Three electrons in a quartic double well, in one dimension

Three electrons (ħ = m = 1) move in the continuum on the whole line, in the potential v(x) = 0.1x⁴ − 0.4x². They have the softened Coulomb repulsion w(r) = 0.5/√(r² + 1). E is the lowest doublet, and E′ the lowest quartet.

Bounds, including those on v, orbital energies and Onsager's cost, are rounded outwards (lower ones down, upper ones up). Tabulated gaps and the percentage recovered come from the printed numbers.

Cutting the line at ±5 with Neumann conditions can only lower E, and v ≥ 52.500 outside. With one, two or three electrons out there, their repulsion dropped and the rest bounded as below, the energy is at least 0.279 + 52.500 = 52.779, −0.024 + 2 × 52.500 = 104.976 or 3 × 52.500 = 157.500. So a lower bound for |x| < 5 holds on the whole line, up to 52.779.

Inside the cuts, orbitals 1 to 4 have energies of at least −0.024, 0.376, 1.256, 2.260. Dropping w gives E ≥ −2 × 0.024 + 0.376 = 0.328.

Onsager: w is positive definite, so the three electrons with countercharges 1, 1 and 1 at −1.5, 0 and 1.5 have energy ≥ 0, self-terms included. In place of their repulsion, v gains w(|x + 1.5|) + w(|x|) + w(|x − 1.5|), at a cost of ½(3 + 1² + 1² + 1²)w(0) + 2w(1.5) + w(3) ≤ 2.213. The new levels inside the cuts give E ≥ 2 × 0.952 + 1.293 − 2.213 = 0.984, recovering 77% of w's effect (about 0.855).

A preliminary trial state gives E ≤ 1.19. Bazley's inequality w ≥ P[P(w + c)⁻¹P]⁻¹P − c holds for any projection P and shift c > 0. If P keeps the orbital products with energy under the cutoff 1.19 + 3c, all others stay at or above 1.19, and a finite matrix gives the bound. Projected singly, the pairs in the orbitals (1,1,2), even or odd under exchange, would trade means for harmonic means:
pair | number | ⟨w⟩ | 1/⟨1/(w + 0.1)⟩ − 0.1
(1,1) even | 1 | 0.339 | 0.308
(1,2) odd | 1.5 | 0.307 − 0.084 ≈ 0.223 | 0.208
(1,2) even | 0.5 | 0.307 + 0.084 ≈ 0.391 | 0.371
First order is about 0.328 + 0.339 + 1.5 × 0.223 + 0.5 × 0.391 ≈ 1.197. The cutoff 1.49 keeps three doublets and gives 1.154. The best trial state's main configurations in the first eight orbitals have these uncertified weights.
orbitals | energy | in that matrix's lowest state | in the best trial state
(1,1,2) | −2 × 0.024 + 0.376 = 0.328 | 1.0000 | 0.9899
(1,2,3) | −0.024 + 0.376 + 1.256 = 1.608 | left out | 0.0084
(1,1,4) | −2 × 0.024 + 2.260 = 2.212 | left out | 0.0013
(2,3,3) | 0.376 + 2 × 1.256 = 2.888 | left out | 0.0002
all others | – | under 0.0005 | 0.0002

Rayleigh–Ritz with walls at ±5 gives upper bounds, and gaps are relative to w's effect, 0.855.
c | cutoff | Neumann states | lower | upper | gap | time
0.1 | 1.49 | 3 | 1.154 | 1.199 | 5.3% | 20 ms
0.7 | 3.29 | 12 | 1.1812 | 1.1841 | 0.34% | 30 ms
1.5 | 5.69 | 33 | 1.18316 | 1.18343 | 0.032% | 30 ms
3 | 10.19 | 100 | 1.183338 | 1.183367 | 0.0034% | 40 ms
5 | 16.19 | 245 | 1.1833536 | 1.1833604 | 0.00080% | 80 ms
At the fixed cutoff 10.19, c = 0.15 gives 1.183187, c = 1.5 gives 1.183318, c = 3 gives 1.183338 and c = 3.3 gives only the omitted states' 10.19 − 3 × 3.3 = 0.29. Altogether 1.1833536 ≤ E ≤ 1.1833604. Even without w, the enclosures of the orbital energies would leave a gap of 4.3×10⁻⁶.

The same method encloses the other state.
state | bound without w (inside the cuts) | main orbitals and weight | lower | upper | minus E
lowest quartet | 1.608 | (1,2,3), over 99% | 2.3312542 | 2.3312591 | [1.1478938, 1.1479055]

Other repulsions give:
w | E | E′ − E
0.05/√(r² + 1) | [0.41654, 0.41655] | [1.26602, 1.26605]
0.125/√(r² + 1) | [0.54602, 0.54603] | [1.24536, 1.24538]
0.25/√(r² + 1) | [0.76029, 0.76030] | [1.21182, 1.21184]
0.75/√(r² + 1) | [1.59950, 1.59951] | [1.08784, 1.08787]